Testing eight moments of three qubits

X, Y, Z are Pauli matrices. Does any state have these means?
  (a) ⟨X₁⟩ = 0.1, ⟨X₂⟩ = 0.6, ⟨X₁X₂⟩ = −0.3, ⟨Y₁Y₃⟩ = −0.1, ⟨Z₁X₃⟩ = −0.9, ⟨X₁X₂Z₃⟩ = −0.3, ⟨Y₁X₂Y₃⟩ = 0.4, ⟨Z₁X₂X₃⟩ = −0.3
  (b) ⟨X₁⟩ = −0.9, ⟨X₂⟩ = 0.3, ⟨X₁X₂⟩ = −0.4, ⟨Y₁Y₃⟩ = 0.4, ⟨Z₁X₃⟩ = 0.1, ⟨X₁X₂Z₃⟩ = 0.3, ⟨Y₁X₂Y₃⟩ = 0.4, ⟨Z₁X₂X₃⟩ = −0.1
  (c) ⟨X₁⟩ = 0.9, ⟨X₂⟩ = 0.8, ⟨X₁X₂⟩ = 0.7, ⟨Y₁Y₃⟩ = −0.6, ⟨Z₁X₃⟩ = 0.5, ⟨X₁X₂Z₃⟩ = −0.6, ⟨Y₁X₂Y₃⟩ = −0.3, ⟨Z₁X₂X₃⟩ = 0.3
  (d) ⟨X₁⟩ = 0.8, ⟨X₂⟩ = 0, ⟨X₁X₂⟩ = 0.2, ⟨Y₁Y₃⟩ = 0.4, ⟨Z₁X₃⟩ = −0.4, ⟨X₁X₂Z₃⟩ = 0.2, ⟨Y₁X₂Y₃⟩ = −0.4, ⟨Z₁X₂X₃⟩ = 0.4

(a) For A = x₁·Z₁ + x₂·iY₁ + x₃·iY₁X₂ + x₄·X₁X₃ + x₅·iX₂Y₃ with real x, every state has ⟨A†A⟩ = xᵀMx ≥ 0. Here Mᵢⱼ is the real part of ⟨Oᵢ†Oⱼ⟩, for the operators O in A:
  M₁₁ = 1; M₁₂ = ⟨X₁⟩; M₁₃ = ⟨X₁X₂⟩; M₁₄ = 0; M₁₅ = 0
  M₂₂ = 1; M₂₃ = ⟨X₂⟩; M₂₄ = −⟨Z₁X₃⟩; M₂₅ = ⟨Y₁X₂Y₃⟩
  M₃₃ = 1; M₃₄ = −⟨Z₁X₂X₃⟩; M₃₅ = ⟨Y₁Y₃⟩
  M₄₄ = 1; M₄₅ = −⟨X₁X₂Z₃⟩
  M₅₅ = 1
With the given numbers, M = [[1, 0.1, −0.3, 0, 0], [0.1, 1, 0.6, 0.9, 0.4], [−0.3, 0.6, 1, 0.3, −0.1], [0, 0.9, 0.3, 1, 0.3], [0, 0.4, −0.1, 0.3, 1]]. No principal 2 × 2 minor is negative. Completing squares,
  10xᵀMx = (1/10)(10x₁ + x₂ − 3x₃)² + (1/10)(9x₂ + 3x₃ + 10x₄ + 3x₅)² + (1/180)(18x₂ + 36x₃ + 13x₅)² + (1/4)(2x₃ − 9x₅)² − (544/45)x₅².

The squared forms are independent, so a negative coefficient makes xᵀMx negative for some x, and no state has these means. For example, A = Z₁ − 4iY₁ + 2iY₁X₂ + 3X₁X₃ + iX₂Y₃ demands 31 − 8⟨X₁⟩ + 4⟨X₁X₂⟩ − 16⟨X₂⟩ + 24⟨Z₁X₃⟩ − 8⟨Y₁X₂Y₃⟩ − 12⟨Z₁X₂X₃⟩ + 4⟨Y₁Y₃⟩ − 6⟨X₁X₂Z₃⟩ ≥ 0, but 31 − 8·0.1 + 4·(−0.3) − 16·0.6 + 24·(−0.9) − 8·0.4 − 12·(−0.3) + 4·(−0.1) − 6·(−0.3) = −0.4.

(b) With the given numbers, M = [[1, −0.9, −0.4, 0, 0], [−0.9, 1, 0.3, −0.1, 0.4], [−0.4, 0.3, 1, 0.1, 0.4], [0, −0.1, 0.1, 1, −0.3], [0, 0.4, 0.4, −0.3, 1]]. Completing squares,
  10xᵀMx = (1/10)(10x₁ − 9x₂ − 4x₃)² + (1/10)(−x₂ + x₃ + 10x₄ − 3x₅)² + (1/180)(18x₂ − 5x₃ + 37x₅)² + (1/48420)(959x₃ + 269x₅)² − (2914/269)x₃².

No state has these means: A = 3Z₁ + 3iY₁ + iY₁X₂ − 2iX₂Y₃ demands 23 + 18⟨X₁⟩ + 6⟨X₁X₂⟩ + 6⟨X₂⟩ − 12⟨Y₁X₂Y₃⟩ − 4⟨Y₁Y₃⟩ ≥ 0, but 23 + 18·(−0.9) + 6·(−0.4) + 6·0.3 − 12·0.4 − 4·0.4 = −0.2.

(c) With the given numbers, M = [[1, 0.9, 0.7, 0, 0], [0.9, 1, 0.8, −0.5, −0.3], [0.7, 0.8, 1, −0.3, −0.6], [0, −0.5, −0.3, 1, 0.6], [0, −0.3, −0.6, 0.6, 1]]. Completing squares,
  10xᵀMx = (1/10)(10x₁ + 9x₂ + 7x₃)² + (1/10)(−5x₂ − 3x₃ + 10x₄ + 6x₅)² + (1/160)(−21x₃ + 32x₅)² + (1/36960)(32x₂ + 231x₃)² − (145/231)x₂².

No state has these means: A = 2Z₁ − 2iY₁ − X₁X₃ demands 9 − 8⟨X₁⟩ − 4⟨Z₁X₃⟩ ≥ 0, but 9 − 8·0.9 − 4·0.5 = −0.2.

(d) With the given numbers, M = [[1, 0.8, 0.2, 0, 0], [0.8, 1, 0, 0.4, −0.4], [0.2, 0, 1, −0.4, 0.4], [0, 0.4, −0.4, 1, −0.2], [0, −0.4, 0.4, −0.2, 1]]. Completing squares,
  5xᵀMx = (1/5)(5x₁ + 4x₂ + x₃)² + (1/5)(2x₂ − 2x₃ + 5x₄ − x₅)² + (1/25)(5x₂ − 8x₅)² + (4/25)(5x₃ + 2x₅)² + (8/5)x₅².

No square has a negative coefficient, which proves nothing by itself. But the means are those of |↑↓↑⟩ − 2|↑↓↓⟩ + |↓↑↑⟩ − 2|↓↓↓⟩ (with Z = 1 on ↑), of squared norm 10.